Frustrating spins 1/2 and 1 on a polyhedron of 12 triangles and 1 quadrilateral

Sites 1, 2, 3, 4, 6, 7, 9 have spin s = 1; sites 5, 8 have spin s = 1/2. H = Σ J Sᵢ·Sⱼ over 20 bonds:
J = 3 on 2–6, 2–9, 4–6, 4–9, 5–6, 5–9, 6–7, 6–8, 7–9, 8–9
J = 1 on 1–6, 3–9
J = x on 1–2, 1–4, 2–3, 2–8, 3–4, 4–5, 5–7, 7–8
As x rises from 0, bound the first point x* at which the ground state's total spin changes.

Bounds are rounded outwards (lower ones down, upper ones up), and the intercepts and slopes of the states' lines are rounded up. Percentages come from the printed bounds.

Write H = A + xB. For x ≤ 0, Lieb–Mattis applies to the sublattices {1…5,7,8} and {6,9}, of spins 5×1 + 2×1/2 = 6 and 2×1 = 2, so S = 4. Let E be the lowest energy with S = 4, and F that of the other 8 sectors. Certified diagonalization (<0.1 s) gives, at x = 0:
S | multiplets | energy ≥ | slope ⟨B⟩ ≤
0 | 127 | −28.001 | −2.999
1 | 323 | −29.067 | −0.510
2 | 385 | −30.087 | 1.985
3 | 322 | −30.834 | 3.805
4 | 203 | −31.578 | 5.663
5 | 97 | −21.436 | 5.549
6 | 34 | −8.514 | 5.599
7 | 8 | 7.282 | 5.762
The one sector left out has energy ≥ 25.999.

Split B into solvable pieces, with S(…) summing spins:
  S₂·S(1,3,8) ≥ −1×(5/2 + 1) = −3.5; likewise S₄·S(1,3,5)
  S₇·S(5,8) ≥ −1×(1 + 1) = −2
So B ≥ −2×3.5 − 2 = −9. By Weyl, F ≥ −30.834 − 9x while E's state at x = 0 gives E ≤ −31.577 + 5.663x, so x* ≥ 0.743/14.663 ≥ 0.0506.

E and F are concave, so they lie above their chords and below their states' lines ⟨A⟩ + x⟨B⟩. The spin holds while one of E's lines is under F's chords, and has changed once one of F's lines is under E's chords. A coarse scan first finds the spin changed at x = 0.5, so start there.
x = 0.5: E ≥ −28.784 with line −31.533 + 5.5x, and F ≥ −29.531 (S = 0) with line −27.97 − 3.12x.
  −31.577 + 5.663x minus F's chord is −0.743 at 0 and 0.7855 at 0.5, so x* ≥ 0.5×0.743/1.5285 ≥ 0.24.
  −27.97 − 3.12x minus E's chord is 3.608 at 0 and −0.746 at 0.5, so x* ≤ 0.5×3.608/4.354 ≤ 0.42.
x = 0.3: E ≥ −29.892 with line −31.564 + 5.577x, and F ≥ −29.698 (S = 3) with line −30.827 + 3.768x.
  [0, 0.3] is safe: at worst, at 0.3, −29.890 < −29.698.
  −31.564 + 5.577x minus F's chord is −0.1929 at 0.3 and 0.7555 at 0.5, so x* ≥ 0.3 + 0.2×0.1929/0.9484 ≥ 0.340.
  −30.827 + 3.768x minus E's chord is 0.1954 at 0.3 and −0.159 at 0.5, so x* ≤ 0.3 + 0.2×0.1954/0.3544 ≤ 0.411.
x = 0.38: E ≥ −29.447 with line −31.554 + 5.549x, and F ≥ −29.44 (S = 3) with line −30.154 + 1.88x.
  [0.3, 0.38] is safe: at worst, at 0.38, −29.445 < −29.440.
  −31.554 + 5.549x minus F's chord is −0.00538 at 0.38 and 0.7515 at 0.5, so x* ≥ 0.38 + 0.12×0.00538/0.75688 ≥ 0.3808.
  −30.154 + 1.88x minus E's chord is 0.0074 at 0.38 and −0.43 at 0.5, so x* ≤ 0.38 + 0.12×0.0074/0.4374 ≤ 0.3821.
x = 0.3826: E ≥ −29.4318 with line −31.5542 + 5.5476x, and F ≥ −29.4349 (S = 3) with line −30.1527 + 1.8763x.
  −31.5542 + 5.5476x minus F's chord is −0.006112 at 0.38 and 0.00321176 at 0.3826, so x* ≥ 0.38 + 0.0026×0.006112/0.00932376 ≥ 0.3817.
  −30.1527 + 1.8763x minus E's chord is 0.007294 at 0.38 and −0.00302762 at 0.3826, so x* ≤ 0.38 + 0.0026×0.007294/0.01032162 ≤ 0.3819.

So 0.3817 ≤ x* ≤ 0.3819. The width is 0.052% of the lower end, and Weyl's bound reached 13% of that end. To first order in x, S = 3 would cross at (−30.834 + 31.578)/(5.663 − 3.805) ≈ 0.400. Classical spins start to cant near 0.426. Further diagonalization finds a ground state with S = 3 at x = 0.383; S = 0 at x = 0.5, 1, 1.5 and 2; S = 1 at x = 3; S = 2 at x = 5 and 10.